Bazley's bounds for two fermions on a ring, with softened dipolar repulsion

Two spin-polarized fermions on a ring have H = ½(p₁² + p₂²) + V, with V = 20/(1 + r³) along the chord r, for unit radius. E is the second level with total angular momentum 1.

Bounds are rounded outwards (lower ones down, upper ones up). Gaps come from the printed numbers.

Write the state as f(r) times the free state with momenta 0 and 1. On f, H = 1/2 + K + V, and means ⟨…⟩ have the weight r²/(4 − r²)^(1/2) on [0, 2]. Here Krᵏ = ¼k(k + 2) rᵏ − k(k + 1) rᵏ⁻², so Kr² = −6 + 2r² and Kr⁴ = −20r² + 6r⁴. ⟨Krᵏ⟩ = 0 and ⟨r⟩ = μ = (16/3)/π ≈ 1.697653 give ⟨r²⟩ = 3, ⟨r³⟩ = (16/5)μ, ⟨r⁴⟩ = 10, ⟨r⁵⟩ = (384/35)μ, ⟨r⁶⟩ = 35, ⟨r⁷⟩ = (4096/105)μ, ⟨r⁸⟩ = 126, ⟨r⁹⟩ = (32768/231)μ and ⟨r¹¹⟩ = (524288/1001)μ.

K has eigenfunctions f₀ = 1, f₁ = 1 − (1/3)r² and f₂ = 1 − r² + (1/5)r⁴, at 0, 2 and 6, and ⟨f₁²⟩ = ⟨1 − (2/3)r² + (1/9)r⁴⟩ = 1 − 2 + 10/9 = 1/9 and ⟨f₂²⟩ = ⟨1 − 2r² + (7/5)r⁴ − (2/5)r⁶ + (1/25)r⁸⟩ = 1 − 6 + 14 − 14 + 126/25 = 1/25. If P projects on the first n, Schwarz's inequality gives Bazley's V ≥ P(PV⁻¹P)⁻¹P. K plus this smaller operator is an n × n matrix with all other levels untouched, so its levels are lower bounds. V⁻¹ = (1 + r³)/20 needs
⟨f₀|1 + r³|f₀⟩ = ⟨1 + r³⟩ = 1 + (16/5)μ
⟨f₀|1 + r³|f₁⟩ = ⟨1 − (1/3)r² + r³ − (1/3)r⁵⟩ = 1 − 1 + (16/5)μ − (128/35)μ = −(16/35)μ
⟨f₁|1 + r³|f₁⟩ = ⟨1 − (2/3)r² + r³ + (1/9)r⁴ − (2/3)r⁵ + (1/9)r⁷⟩ = 1/9 + (208/945)μ
⟨f₀|1 + r³|f₂⟩ = ⟨1 − r² + r³ + (1/5)r⁴ − r⁵ + (1/5)r⁷⟩ = (16/525)μ
⟨f₁|1 + r³|f₂⟩ = ⟨1 − (4/3)r² + r³ + (8/15)r⁴ − (4/3)r⁵ − (1/15)r⁶ + (8/15)r⁷ − (1/15)r⁹⟩ = −(464/5775)μ
⟨f₂|1 + r³|f₂⟩ = ⟨1 − 2r² + r³ + (7/5)r⁴ − 2r⁵ − (2/5)r⁶ + (7/5)r⁷ + (1/25)r⁸ − (2/5)r⁹ + (1/25)r¹¹⟩ = 1/25 + (80/1001)μ.
Normalized, V⁻¹ ≈ [[0.3216, −0.1164, 0.01293], [−0.1164, 0.2181, −0.1023], [0.01293, −0.1023, 0.2196]], which is inverted before rounding.
For n = 2, inverting and adding K gives [[3.8535, 2.0563], [2.0563, 7.6814]], with second eigenvalue 5.76745 + √(1.91395² + 2.0563²) ≈ 8.577. Merging all its eigenvalues, 2.958 and 8.577, with the untouched 6, 12, … leaves E − 1/2 ≥ 6.000.
For n = 3, inverting and adding K gives [[4.0097, 2.5961, 0.9732], [2.5961, 9.5463, 3.3626], [0.9732, 3.3626, 12.0630]], with second eigenvalue 7.764 < 12, so E − 1/2 ≥ 7.763.

Rayleigh–Ritz in the same functions gives upper bounds. Here are the bounds on E − 1/2, with gaps relative to V's shift of this level, about 5.83.
n | lower | upper | gap
2 | 6.000 | 10.942 | 85%
3 | 7.763 | 7.943 | 3.1%
4 | 7.8304 | 7.8357 | 0.091%
8 | 7.83384663 | 7.83384735 | 1.2×10⁻⁵%
16 | 7.83384725683 | 7.83384725699 | 2.7×10⁻⁹%
Altogether 8.33384725683 ≤ E ≤ 8.33384725699.